Proving Temple's hypothesis for ¹A₁, ³A₁ and ³B₂ in He₂H₃⁵⁺ (centred square, R = 1.5 bohr)

Two electrons move in the continuum around fixed nuclei: He(2), H(1), H(2) and H(3) go round a square, at a distance R from He(1) at its centre, where R = 1.5. In atomic units Ĥ = h₁ + h₂ + 1/r₁₂, with h = −∇²/2 − 2/r_He(1) − 2/r_He(2) − 1/r_H(1) − 1/r_H(2) − 1/r_H(3). Energies omit the nuclear repulsion, 3·2/1.5 + 4/1.5 + 2·1/2.1213 + 2·2/2.1213 + 1/3 + 2/3 ≈ 10.495. The point group is C2v, with He(1) at (0, 0, −0.21), He(2) at (0, 0, 1.29), H(1) at (0, 1.50, −0.21) and H(2) at (0, 0, −1.71) and the others placed by symmetry. In each of the sectors ¹A₁ (totally symmetric), ³A₁ and ³B₂ (transforming like y), the levels are E₀ ≤ E₁ ≤ …, with each multiplet counted once. How much repulsion must a bound on E₁ keep for Temple's inequality to bound E₀?

Bounds are rounded outwards (lower ones and ρ down, upper ones up). Gaps and widths come from the printed numbers, and the gaps are rounded up.

For a normalized ψ of K symmetrized correlated Gaussians, λ = ⟨Ĥ⟩ is an upper bound and r = (Ĥ − λ)ψ is the residual. If λ < ρ ≤ E₁, then (Ĥ − E₀)(Ĥ − ρ) ≥ 0, which gives Temple's E₀ ≥ λ − ‖r‖²/(ρ − λ). Even with half its kinetic energy, h is certified to stay above −8. So with T the electrons' kinetic energy and any s > 0, Ĥ + c ≥ (T + s)/2 for c = 16 + s/2. Dividing the product by Ĥ + c discounts the residual's short wavelengths, and gives the weighted bound E₀ ≥ λ − μ(ρ + c)/(ρ − λ) for a certified μ ≥ 2⟨r|(T + s)⁻¹|r⟩. Both norms are rounded up far enough to cover the rounding of λ.

The states of h below −1.14 are counted by the eigenvalues above 1 of its Birman–Schwinger kernel. Expanding that in 1925 Sturmians, with a bound on the rest, shows that eigenvalue number 29 is at most 0.986, so there are only 28: 12×a₁ + 7×b₂ + 6×b₁ + 3×a₂. Gaussian orbitals |i⟩ approximate those, and 4×a₁ + 2×b₂ + b₁ + a₂ more, marked °, allow for correlation. Bounds on their residuals prove h ≥ Σ eᵢ|i⟩⟨i| − 1.14(1 − P), where P projects on all 36. These are the main ones used below, with their radius about the centre of charge, their mean inverse distance from each kind of centre (which shows where they sit) and their e:

orbital | √⟨r²⟩ | ⟨1/r_He(1)⟩ | ⟨1/r_He(2)⟩ | ⟨1/r_H(1)⟩ | ⟨1/r_H(2)⟩ | e
1a₁ | 0.899 | 1.86 | 0.91 | 0.65 | 0.59 | −5.421
2a₁ | 1.38 | 0.98 | 1.81 | 0.52 | 0.47 | −4.367
1b₂ | 1.53 | 0.80 | 0.56 | 0.87 | 0.50 | −3.497
3a₁ | 1.81 | 0.90 | 0.51 | 0.54 | 1.12 | −3.094
4a₁ | 1.8 | 0.72 | 0.56 | 0.83 | 0.59 | −2.855
2b₂ | 2.0 | 0.57 | 0.64 | 0.53 | 0.46 | −2.357
5a₁ | 2.2 | 0.54 | 0.55 | 0.49 | 0.39 | −2.136
6a₁ | 2.5 | 0.58 | 0.67 | 0.39 | 0.40 | −2.064
3b₂ | 2.8 | 0.52 | 0.40 | 0.48 | 0.37 | −1.874
8a₁ | 3.3 | 0.49 | 0.32 | 0.37 | 0.48 | −1.654
12a₁ | 4.3 | 0.35 | 0.37 | 0.27 | 0.27 | −1.237
16a₁° | 2.9 | 0.81 | 0.95 | 0.46 | 0.42 | −0.484

Without repulsion a configuration has its bare energy, the sum of its e. A state with an electron outside P is only known to lie above −5.421 − 1.14 = −6.561, a ceiling on every bound from these orbitals. Bazley's projection restores part of the repulsion: by Cauchy–Schwarz, 1/r₁₂ is at least the operator that is (Q r₁₂ Q)⁻¹ on a set Q of configurations and 0 elsewhere, so that replacement lowers every level. A bound is set either by an eigenvalue of the matrix inside Q or by something left outside. Q starts from the lowest two configurations. Each later step adds the lowest one outside if that holds the bound down, and otherwise the one that gains most at that step. The first few give a certificate: with their bare energies D on a diagonal and a rounded matrix M ≥ Q r₁₂ Q, completing squares in D + M⁻¹ − x leaves as many negative ones as there are eigenvalues below x. That is done with the exact M⁻¹ and shown rounded, without terms under 0.0005, and rounding M and x can leave it a little below the table's row for the same configurations. The conclusions use each table's last row, and not these short certificates. Each table also shows how far below λ the two bounds on E₀ fall with that ρ, rounded up.

¹A₁ has 16·17/2 (a₁⊗a₁) + 9·10/2 (b₂⊗b₂) + 7·8/2 (b₁⊗b₁) + 4·5/2 (a₂⊗a₂) = 219 configurations. With K = 256 (71 s), λ = −9.791256, ‖r‖² = 0.185, s = 2, c = 17 and μ = 1.82×10⁻⁵.

added to Q | its bare energy | ρ set by | ρ | ρ − λ | Temple gap | weighted gap
nothing |  | 1a₁ 2a₁ | −9.788 | 0.003256 | 56.9 | 0.040313
(1a₁)² | −5.421 − 5.421 = −10.842 | 1a₁ 2a₁ | −9.788 | 0.003256 | 56.9 | 0.040313
1a₁ 2a₁ | −5.421 − 4.367 = −9.788 | Q's matrix | −8.955 | 0.836256 | 0.222 | 0.000176
1a₁ 6a₁ | −5.421 − 2.064 = −7.485 | Q's matrix | −8.933 | 0.858256 | 0.216 | 0.000172
2a₁ 4a₁ | −4.367 − 2.855 = −7.222 | Q's matrix | −8.925 | 0.866256 | 0.214 | 0.000170
1a₁ 16a₁° | −5.421 − 0.484 = −5.905 | Q's matrix | −8.918 | 0.873256 | 0.212 | 0.000169
1a₁ 12a₁ | −5.421 − 1.237 = −6.658 | Q's matrix | −8.906 | 0.885256 | 0.209 | 0.000167
all 219 |  | Q's matrix | −8.850 | 0.941256 | 0.197 | 0.000158

Dropping the repulsion already gives ρ > λ. For the first three, with x = −8.934:

rows of M | rows of M⁻¹, to four decimals | diagonal of D + M⁻¹ − x
1.146  −0.175  0.041 | 0.8917  0.1252  0.0018 | −1.0163
−0.175  1.251  −0.327 | 0.1252  0.8457  0.1104 | −0.0083
0.041  −0.327  2.459 | 0.0018  0.1104  0.4213 | 1.8703

The quadratic form is about 1.870(v₃ + 0.001v₁ + 0.059v₂)² − 1.016(v₁ − 0.123v₂)² + 0.0006v₂². Outside Q nothing is below (2a₁)² at −8.734, so E₁ ≥ −8.934, against the table's −8.933.

³A₁ has 16·15/2 (a₁⊗a₁) + 9·8/2 (b₂⊗b₂) + 7·6/2 (b₁⊗b₁) + 4·3/2 (a₂⊗a₂) = 183 configurations. With K = 256 (66 s), λ = −9.1441666, ‖r‖² = 0.146, s = 5, c = 18.5 and μ = 1.00×10⁻⁵.

added to Q | its bare energy | ρ set by | ρ | ρ − λ | Temple gap | weighted gap
nothing |  | 1a₁ 3a₁ | −8.515 | 0.6291666 | 0.233 | 0.0001588
1a₁ 2a₁ | −5.421 − 4.367 = −9.788 | 1a₁ 3a₁ | −8.515 | 0.6291666 | 0.233 | 0.0001588
1a₁ 3a₁ | −5.421 − 3.094 = −8.515 | 1a₁ 4a₁ | −8.276 | 0.8681666 | 0.169 | 0.0001178
1a₁ 4a₁ | −5.421 − 2.855 = −8.276 | Q's matrix | −7.996 | 1.1481666 | 0.128 | 0.0000915
1a₁ 8a₁ | −5.421 − 1.654 = −7.075 | Q's matrix | −7.987 | 1.1571666 | 0.127 | 0.0000909
2a₁ 3a₁ | −4.367 − 3.094 = −7.461 | Q's matrix | −7.982 | 1.1621666 | 0.126 | 0.0000906
2a₁ 6a₁ | −4.367 − 2.064 = −6.431 | Q's matrix | −7.980 | 1.1641666 | 0.126 | 0.0000904
all 183 |  | Q's matrix | −7.961 | 1.1831666 | 0.124 | 0.0000891

Dropping the repulsion already gives ρ > λ. For the first three, with x = −7.997:

rows of M | rows of M⁻¹, to four decimals | diagonal of D + M⁻¹ − x
1.740  −0.068  0.009 | 0.5755  0.0202  −0.0025 | −1.2155
−0.068  1.931  −0.017 | 0.0202  0.5186  0.0045 | 0.0006
0.009  −0.017  1.932 | −0.0025  0.0045  0.5176 | 0.2386

The quadratic form is about −1.215(v₁ − 0.017v₂ + 0.002v₃)² + 0.239(v₃ + 0.019v₂)² + 0.0009v₂². Outside Q nothing is below 1a₁ 5a₁ at −7.557, so E₁ ≥ −7.997, against the table's −7.996.

³B₂ has 16·9 (a₁⊗b₂) + 7·4 (b₁⊗a₂) = 172 configurations. With K = 256 (68 s), λ = −8.286963, ‖r‖² = 0.0978, s = 5, c = 18.5 and μ = 2.05×10⁻⁵.

added to Q | its bare energy | ρ set by | ρ | ρ − λ | Temple gap | weighted gap
nothing |  | 2a₁ 1b₂ | −7.864 | 0.422963 | 0.232 | 0.000516
1a₁ 1b₂ | −5.421 − 3.497 = −8.918 | 2a₁ 1b₂ | −7.864 | 0.422963 | 0.232 | 0.000516
2a₁ 1b₂ | −4.367 − 3.497 = −7.864 | 1a₁ 2b₂ | −7.778 | 0.508963 | 0.193 | 0.000432
1a₁ 2b₂ | −5.421 − 2.357 = −7.778 | Q's matrix | −7.364 | 0.922963 | 0.106 | 0.000248
2a₁ 3b₂ | −4.367 − 1.874 = −6.241 | Q's matrix | −7.355 | 0.931963 | 0.105 | 0.000246
4a₁ 2b₂ | −2.855 − 2.357 = −5.212 | Q's matrix | −7.352 | 0.934963 | 0.105 | 0.000245
2a₁ 2b₂ | −4.367 − 2.357 = −6.724 | Q's matrix | −7.349 | 0.937963 | 0.105 | 0.000244
all 172 |  | Q's matrix | −7.327 | 0.959963 | 0.102 | 0.000239

Dropping the repulsion already gives ρ > λ. For the first three, with x = −7.365:

rows of M | rows of M⁻¹, to four decimals | diagonal of D + M⁻¹ − x
1.785  −0.110  0.020 | 0.5622  0.0310  −0.0040 | −0.9908
−0.110  1.985  −0.091 | 0.0310  0.5065  0.0217 | 0.0075
0.020  −0.091  2.091 | −0.0040  0.0217  0.4792 | 0.0662

The quadratic form is about −0.991(v₁ − 0.031v₂ + 0.004v₃)² + 0.0662(v₃ + 0.326v₂)² + 0.0014v₂². Outside Q nothing is below 1a₁ 3b₂ at −7.295, so E₁ ≥ −7.365, against the table's −7.364.

Below, E₀ is enclosed by λ and the smallest gap. Separate Ritz calculations bound E₁ from above. The width of E₀'s enclosure is given relative to the ionization energy (the ion's ground energy, from a separate trial function, less this level's upper bound: −5.415 + 9.791 = 4.376 for ¹A₁, −5.415 + 9.144 = 3.729 for ³A₁, −5.415 + 8.286 = 2.871 for ³B₂).

sector | leading configurations of E₀ → E₁ (uncertified) | E₀ | width | E₁ | E₁ − E₀
¹A₁ | (1a₁)² (93%) → 1a₁ 2a₁ (90%) | [−9.791414, −9.791256] | 0.0036% | [−8.85, −8.771] | [0.941, 1.021]
³A₁ | 1a₁ 2a₁ (99%) → 1a₁ 3a₁ (98%) | [−9.1442557, −9.1441666] | 0.0024% | [−7.961, −7.927] | [1.183, 1.218]
³B₂ | 1a₁ 1b₂ (98%) → 2a₁ 1b₂ (85%) | [−8.287202, −8.286963] | 0.0083% | [−7.327, −7.305] | [0.959, 0.983]

The second Ritz value of ψ's Gaussians, −7.920 in ³A₁ and −7.297 in ³B₂, is above E₁ and would be a false ρ. The lowest triplet is ³A₁, as the same methods give ³B₂ ≥ −8.287202, ³B₁ ≥ −7.821 and ³A₂ ≥ −7.021.